Critical couplings of the well e^(−r) (1 − 3e^(−r))², from Birman–Schwinger traces

In the continuum in three dimensions, H = −∇² − g v(r) (ħ = 1, mass ½), with v(r) = e^(−r) (1 − 3e^(−r))². Bound states with ℓ = 0 appear at couplings g₁ < g₂ < …. Bound the first two from the sums Tₙ = Σⱼ gⱼ⁻ⁿ, then repeat for v multiplied by e^(−r) and for v multiplied by r.

Bounds are rounded outwards (lower ones down, upper ones up). Percentages come from the printed numbers.

At zero energy the reduced radial function obeys f″ = −g v f. Starting from f(∞) = 1, it is regular when the Jost function D(g) = f(0) vanishes. In f = Σ(−g)ⁿfₙ, with f₀ = 1, each fₙ₊₁ is v fₙ integrated twice from infinity. With D = Σ(−g)ⁿdₙ:

v f₀ = e^(−r) − 6e^(−2r) + 9e^(−3r)
f₁ = e^(−r) − 3e^(−2r)/2 + e^(−3r)
d₁ = 1 − 3/2 + 1 = 1/2 = 0.5
v f₁ = e^(−2r) − 15e^(−3r)/2 + 19e^(−4r) − 39e^(−5r)/2 + 9e^(−6r)
f₂ = e^(−2r)/4 − 5e^(−3r)/6 + 19e^(−4r)/16 − 39e^(−5r)/50 + e^(−6r)/4
d₂ = 1/4 − 5/6 + 19/16 − 39/50 + 1/4 = 89/1200 ≈ 0.07416667
v f₂ = e^(−3r)/4 − 7e^(−4r)/3 + 135e^(−5r)/16 − 3081e^(−6r)/200 + 6247e^(−7r)/400 − 213e^(−8r)/25 + 9e^(−9r)/4
f₃ = e^(−3r)/36 − 7e^(−4r)/48 + 27e^(−5r)/80 − 1027e^(−6r)/2400 + 6247e^(−7r)/19600 − 213e^(−8r)/1600 + e^(−9r)/36
d₃ = 1/36 − 7/48 + 27/80 − 1027/2400 + 6247/19600 − 213/1600 + 1/36 = 3461/705600 ≈ 0.004905045
v f₃ = e^(−4r)/36 − 5e^(−5r)/16 + 117e^(−6r)/80 − 9037e^(−7r)/2400 + 23221e^(−8r)/3920 − 462303e^(−9r)/78400 + 1303613e^(−10r)/352800 − 6551e^(−11r)/4800 + e^(−12r)/4
f₄ = e^(−4r)/576 − e^(−5r)/80 + 13e^(−6r)/320 − 1291e^(−7r)/16800 + 23221e^(−8r)/250880 − 51367e^(−9r)/705600 + 1303613e^(−10r)/35280000 − 6551e^(−11r)/580800 + e^(−12r)/576
d₄ ≈ 0.0001823549
d₅ ≈ 4.335547×10⁻⁶, d₆ ≈ 7.154067×10⁻⁸

Decimals are shown rounded, and later steps use unrounded values. D is the determinant Π(1 − g/gⱼ) of a positive kernel, so T₁ = d₁, T₂ = d₁T₁ − 2d₂, and so on by Newton's identities:

T₂ = 1/4 − 89/600 = 61/600 ≈ 0.1016667
T₃ = 61/1200 − 89/2400 + 3461/235200 = 1339/47040 ≈ 0.02846514
T₄ = 1339/94080 − 5429/720000 + 3461/1411200 − 6227609/8537760000 ≈ 0.008415393
T₅ ≈ 0.002525712, T₆ ≈ 0.0007615364

Positivity means Tₙ^(−1/n) < g₁ < Tₙ₋₁/Tₙ. By Bonferroni's inequalities, the first zero of D cut off at order n is a lower bound for odd n and an upper one for even n. A validated node count gives 3.3096886 < g₁ < 3.3096887, and brackets give each printed bound's relative error, from the middle of that interval.

n | Tₙ^(−1/n) | Tₙ₋₁/Tₙ | zero at order n
1 | 2.00 (40%) | none | 2.00 (40%)
2 | 3.13 (5.4%) | 4.92 (49%) | none
3 | 3.275 (1.0%) | 3.58 (8.2%) | 3.19 (3.6%)
4 | 3.3016 (0.24%) | 3.383 (2.2%) | 3.322 (0.37%)
5 | 3.3076 (0.063%) | 3.332 (0.67%) | 3.30907 (0.019%)
6 | 3.30916 (0.016%) | 3.3167 (0.21%) | 3.309714 (0.00077%)

Four traces also define a 2×2 Ritz problem, (T₁ − gT₂)(T₃ − gT₄) = (T₂ − gT₃)², or g² − 29.00025g + 86.01256 = 0. Its roots G₁ ≈ 3.35378 and G₂ ≈ 25.646 give g₁ ≤ 3.354, 1.7 times closer than T₃/T₄, and g₂ ≤ 25.7. Taking G₂⁻⁴ ≈ 2.31×10⁻⁶ out of T₄ raises that trace's bound from 3.30165 to g₁ ≥ 3.30187, which removes 2.7% of its error. Taking G₁⁻² ≈ 0.088906 out of T₂ gives g₂ ≥ 8.8, which is 17% below the node count's g₂ ≈ 10.553.

For v multiplied by e^(−r):
v f₀ = e^(−2r) − 6e^(−3r) + 9e^(−4r)
f₁ = e^(−2r)/4 − 2e^(−3r)/3 + 9e^(−4r)/16
d₁ = 1/4 − 2/3 + 9/16 = 7/48 ≈ 0.1458333
v f₁ = e^(−4r)/4 − 13e^(−5r)/6 + 109e^(−6r)/16 − 75e^(−7r)/8 + 81e^(−8r)/16
f₂ = e^(−4r)/64 − 13e^(−5r)/150 + 109e^(−6r)/576 − 75e^(−7r)/392 + 81e^(−8r)/1024
d₂ = 1/64 − 13/150 + 109/576 − 75/392 + 81/1024 = 67393/11289600 ≈ 0.005969476
v f₂ = e^(−6r)/64 − 433e^(−7r)/2400 + 6119e^(−8r)/7200 − 247753e^(−9r)/117600 + 147025e^(−10r)/50176 − 55107e^(−11r)/25088 + 729e^(−12r)/1024
f₃ = e^(−6r)/2304 − 433e^(−7r)/117600 + 6119e^(−8r)/460800 − 247753e^(−9r)/9525600 + 5881e^(−10r)/200704 − 55107e^(−11r)/3035648 + 81e^(−12r)/16384
d₃ ≈ 0.0001143742
d₄ ≈ 1.252731×10⁻⁶
T₂ = 49/2304 − 67393/5644800 = 52657/5644800 ≈ 0.009328408
T₃ = 52657/38707200 − 67393/77414400 + 67495639/196709990400 ≈ 0.0008329668
T₄ ≈ 0.00012147433 − 0.00005568571 + 0.00001667957 − 5.01092×10⁻⁶ ≈ 0.00007745727
Then g² − 122.7608g + 1199.723 = 0, so 10.6596 ≤ g₁ ≤ 10.707 and, from T₂, 40.6 ≤ g₂ ≤ 112.1.

For v multiplied by r:
v f₀ = r e^(−r) − 6r e^(−2r) + 9r e^(−3r)
f₁ = (2 + r)e^(−r) − (3/2 + 3r/2)e^(−2r) + (2/3 + r)e^(−3r)
d₁ = 2 − 3/2 + 2/3 = 7/6 ≈ 1.166667
v f₁ = (2r + r²)e^(−2r) − (27r/2 + 15r²/2)e^(−3r) + (83r/3 + 19r²)e^(−4r) − (35r/2 + 39r²/2)e^(−5r) + (6r + 9r²)e^(−6r)
f₂ = (7/8 + r + r²/4)e^(−2r) − (14/9 + 47r/18 + 5r²/6)e^(−3r) + (503/384 + 35r/12 + 19r²/16)e^(−4r) − (292/625 + 331r/250 + 39r²/50)e^(−5r) + (7/72 + r/3 + r²/4)e^(−6r)
d₂ = 7/8 − 14/9 + 503/384 − 292/625 + 7/72 = 20749/80000 = 0.2593625
d₃ ≈ 0.02503626, d₄ ≈ 0.001356518
T₂ = 49/36 − 20749/40000 = 303259/360000 ≈ 0.8423861
T₃ = 2122813/2160000 − 145243/480000 + 588963471407/7841473920000 ≈ 0.7553030
T₄ ≈ 0.8811868 − 0.2184834 + 0.02920897 − 0.005426071 ≈ 0.6864863
Then g² − 21.09749g + 21.98530 = 0, so 1.098608 ≤ g₁ ≤ 1.09937 and, from T₂, 8.16 ≤ g₂ ≤ 20.0.

In these two cases node counts give g₁ ≈ 10.6646 and 1.098654, and g₂ ≈ 52.167 and 9.6296, so g₂/g₁ goes from 3.19 to 4.89 and 8.76. Bargmann's 1/T₁ now falls short of g₁ by 36% and 22%, and T₂^(−1/2) by 2.9% and 0.83%.